Temple's bound with a proved gap for a 13-site piece of the square lattice in the Hubbard model

The sites, with one orbital each, lie on a square grid:

 1   2   3
 4       5   6   7
 8   9  10  11  12
        13

The 15 nearest-neighbour bonds are 1–2–3, 5–6–7, 8–9–10–11–12, 1–4, 3–5, 4–8, 5–10, 6–11, 7–12 and 10–13. The Hamiltonian is H = −t Σ hᵢⱼ + U Σ nᵢ↑nᵢ↓, where hᵢⱼ = Σσ (c†ᵢσ cⱼσ + h.c.) hops along a bond. Here t = 1 and U = 6, so energies are in units of t.

With five electrons and total spin 3/2, this finite lattice model has 8,008 multiplets, with energies E₀ ≤ E₁ ≤ …. We bound E₀ from both sides, using only products of the Hamiltonian with vectors.

Bounds are rounded outwards: lower ones (including Temple's ρ) down, and upper ones (the mean energies) up. Differences and percentages come from the printed numbers.

Temple's inequality says that a state with mean energy m and variance σ² gives E₀ ≥ m − σ²/(ρ − m), provided that m < ρ ≤ E₁. It follows from ⟨(H − E₀)(H − ρ)⟩ ≥ 0. A Ritz value for E₁ is an upper bound, so it can't serve as ρ. But the repulsion is positive, so no level Eⱼ falls as U grows, and at U = 0 all are known. The one-electron levels are ±2.6396, ±1.8396, ±1.5243, ±1.3618, ±0.6289, ±0.2732 and 0. Listing their occupations from the lowest up, the free quartets begin:

level | occupations | energy
E₀ | 2111 | −10.0049
E₁ | 21101 | −9.2720
E₂ | 1211 | −9.2049
E₃ | 21011 | −9.1095
E₄ | 211001 | −8.9163
E₅ | 1121 | −8.8896
E₆ | 20111 | −8.7942
E₇ | 210101 | −8.7538
E₈ | 1112 | −8.7271
E₉ | 2110001 | −8.6431
E₁₀ | 2101001 | −8.4806

The free E₁ gives ρ = −9.273, but at U = 6 the best trial state has m = −9.0693648, which is above it. So start from E₁₀ ≥ −8.481 and raise U in steps, with the start and the steps planned from the numerical low spectrum up to the final U. Eⱼ ≥ x means that at most j levels lie below x, so finding i of them in a window under x leaves at most j − i below the window, there and at all larger U. Residuals verify each value to 10⁻⁴ (0.2 s in all, without the planning).

U | known | eigenvalues found below that | conclusion
0.5 | E₁₀ ≥ −8.481 | −8.4878, −8.5812, −8.6117, −8.6248 | E₆ ≥ −8.625
0.95 | E₆ ≥ −8.625 | −8.6367, −8.6721 | E₄ ≥ −8.673
1.6 | E₄ ≥ −8.673 | −8.6851 | E₃ ≥ −8.686
2.3 | E₃ ≥ −8.686 | −8.6972, −8.757905 | E₁ ≥ −8.759

So ρ = −8.759 is valid at U = 6, whereas such a chain from E₈ or E₉ is estimated to end near −9.08 or −8.93. The trial states are Lanczos vectors grown from the free ground quartet, which has Σ⟨nᵢ↑nᵢ↓⟩ = 0.0011 + 0.0030 + 0.0125 + 0.0014 + 0.0527 + 0.0451 + 2×0.0190 + 0.0038 + 0.0138 + 0.0923 + 0.0463 + 0.0040 = 0.3140, and so m ≈ −10.0049 + 6×0.3140. The tridiagonal matrix begins with −8.12, 0.37, −2.45, −0.38, −1.79 on its diagonal and 2.78, 2.39, 3.44, 3.86 beside it. Lehmann's bound is Temple's for the vector of the same Krylov space that makes it highest. Widths are shares of the 0.948 that m gains in all.

Lanczos steps | m ≥ E₀ | σ² | ρ − m | Temple | width | Lehmann | width
0 | −8.121 | 7.75 | −0.638 | no bound | – | no bound | –
1 | −8.9532 | 0.467 | 0.1942 | −11.36 | 254% | −11.27 | 244%
2 | −9.030 | 0.148 | 0.271 | −9.58 | 58% | −9.45 | 44%
3 | −9.052 | 0.0479 | 0.293 | −9.22 | 18% | −9.17 | 12%
4 | −9.061 | 0.0251 | 0.302 | −9.145 | 8.9% | −9.108 | 5.0%
6 | −9.0675 | 0.00621 | 0.3085 | −9.088 | 2.2% | −9.0768 | 0.98%
8 | −9.0689 | 0.00154 | 0.3099 | −9.0739 | 0.53% | −9.0713 | 0.25%
10 | −9.06924 | 0.000398 | 0.31024 | −9.0706 | 0.14% | −9.06982 | 0.061%
12 | −9.06933 | 0.000118 | 0.31033 | −9.06972 | 0.041% | −9.06950 | 0.018%
15 | −9.0693648 | 0.0000153 | 0.3103648 | −9.069415 | 0.0053% | −9.069387 | 0.0023%

Taking E₀ ≈ −9.0693648, after three steps the upper bound is off by 0.017 and Temple's by 0.15. The inequality allows the admixed states to sit at ρ, 0.310 above E₀, while their typical excitation energy σ²/(m − E₀) is 0.0479/0.017 ≈ 2.8. The numerical E₁ ≈ −8.448 in place of ρ would narrow Temple's last bracket by a factor of 2.00. Temple's last bound is −9.069415, and Lehmann's best gives −9.069387 ≤ E₀ ≤ −9.0693648. This quartet is nondegenerate, with the next at least 0.3103648 higher.